Temple's bound with a proved gap for a 16-site piece of the square lattice in the Hubbard model

The sites, with one orbital each, lie on a square grid:

 1   2           3
 4   5   6   7   8
 9  10      11  12
    13  14  15  16

The 20 nearest-neighbour bonds are 1–2, 4–5–6–7–8, 9–10, 11–12, 13–14–15–16, 1–4, 2–5, 3–8, 4–9, 5–10, 7–11, 8–12, 10–13, 11–15 and 12–16. The Hamiltonian is H = −t Σ hᵢⱼ + U Σ nᵢ↑nᵢ↓, where hᵢⱼ = Σσ (c†ᵢσ cⱼσ + h.c.) hops along a bond. Here t = 1 and U = 8, so energies are in units of t.

With four electrons and total spin 1, this finite lattice model has 7,140 multiplets, with energies E₀ ≤ E₁ ≤ …. We bound E₀ from both sides, using only products of the Hamiltonian with vectors.

Bounds are rounded outwards: lower ones (including Temple's ρ) down, and upper ones (the mean energies) up. Differences and percentages come from the printed numbers.

Temple's inequality says that a state with mean energy m and variance σ² gives E₀ ≥ m − σ²/(ρ − m), provided that m < ρ ≤ E₁. It follows from ⟨(H − E₀)(H − ρ)⟩ ≥ 0. A Ritz value for E₁ is an upper bound, so it can't serve as ρ. But the repulsion is positive, so no level Eⱼ falls as U grows, and at U = 0 all are known. The one-electron levels are ±2.6923, ±2.4870, ±1.7266, ±1.2903, ±1.0368, ±0.7592, ±0.4886 and ±0.1743. Listing their occupations from the lowest up, the free triplets begin:

level | occupations | energy
E₀ | 211 | −9.5982
E₁ | 121 | −9.3929
E₂ | 2101 | −9.1619
E₃ | 1201 | −8.9566
E₄ | 21001 | −8.9084
E₅ | 12001 | −8.7031

The free E₁ gives ρ = −9.393, but at U = 8 the best trial state has m = −8.945111, which is above it. So start from E₅ ≥ −8.704 and raise U in steps, with the start and the steps planned from the numerical low spectrum up to the final U. Eⱼ ≥ x means that at most j levels lie below x, so finding i of them in a window under x leaves at most j − i below the window, there and at all larger U. Residuals verify each value to 10⁻⁴ (0.06 s in all, without the planning).

U | known | eigenvalues found below that | conclusion
1.05 | E₅ ≥ −8.704 | −8.7128, −8.7591 | E₃ ≥ −8.760
2.7 | E₃ ≥ −8.760 | −8.7637 | E₂ ≥ −8.764
8 | E₂ ≥ −8.764 | −8.7929 | E₁ ≥ −8.793

So ρ = −8.793 is valid at U = 8, whereas such a chain from E₃ or E₄ is estimated to end near −8.97 or −8.93. The trial states are Lanczos vectors grown from the free ground triplet, which has Σ⟨nᵢ↑nᵢ↓⟩ = 0.00360 + 0.00546 + 0.00047 + 0.01780 + 0.04504 + 0.00847 + 0.02196 + 0.01504 + 0.00548 + 0.01756 + 0.01952 + 0.01559 + 0.00535 + 0.00562 + 0.01683 + 0.00516 = 0.20895, and so m ≈ −9.5982 + 8×0.20895. The tridiagonal matrix begins with −7.93, 2.99, −2.48, −0.58, 0.55 on its diagonal and 3.25, 2.59, 3.14, 4.64 beside it. Lehmann's bound is Temple's for the vector of the same Krylov space that makes it highest. Widths are shares of the 1.02 that m gains in all.

Lanczos steps | m ≥ E₀ | σ² | ρ − m | Temple | width | Lehmann | width
0 | −7.926 | 10.6 | −0.867 | no bound | – | no bound | –
1 | −8.8222 | 0.471 | 0.0292 | −25.0 | 1586% | −24.7 | 1557%
2 | −8.9016 | 0.130 | 0.1086 | −10.10 | 117% | −9.87 | 95%
3 | −8.920 | 0.0613 | 0.127 | −9.41 | 48% | −9.23 | 30%
4 | −8.930 | 0.0269 | 0.137 | −9.13 | 20% | −9.05 | 12%
6 | −8.9392 | 0.0104 | 0.1462 | −9.011 | 7.0% | −8.972 | 3.2%
8 | −8.942 | 0.00423 | 0.149 | −8.971 | 2.8% | −8.954 | 1.2%
10 | −8.9436 | 0.00160 | 0.1506 | −8.955 | 1.1% | −8.9479 | 0.42%
12 | −8.94414 | 0.0009764 | 0.15114 | −8.9507 | 0.64% | −8.9460 | 0.18%
15 | −8.94460 | 0.000744 | 0.15160 | −8.9496 | 0.49% | −8.94532 | 0.071%
20 | −8.94500 | 0.000254 | 0.15200 | −8.9467 | 0.17% | −8.94513 | 0.013%
25 | −8.945100 | 0.000035 | 0.152100 | −8.94534 | 0.024% | −8.945113 | 0.0013%
30 | −8.945111 | 0.0000020 | 0.152111 | −8.945125 | 0.0014% | −8.945112 | 0.000098%

Taking E₀ ≈ −8.945111, after six steps the upper bound is off by 0.0059 and Temple's by 0.066. The inequality allows the admixed states to sit at ρ, 0.152 above E₀, while their typical excitation energy σ²/(m − E₀) is 0.0104/0.0059 ≈ 1.8. Temple's last bound is −8.945125, and Lehmann's best gives −8.945112 ≤ E₀ ≤ −8.945111. This triplet is nondegenerate, with the next at least 0.152111 higher.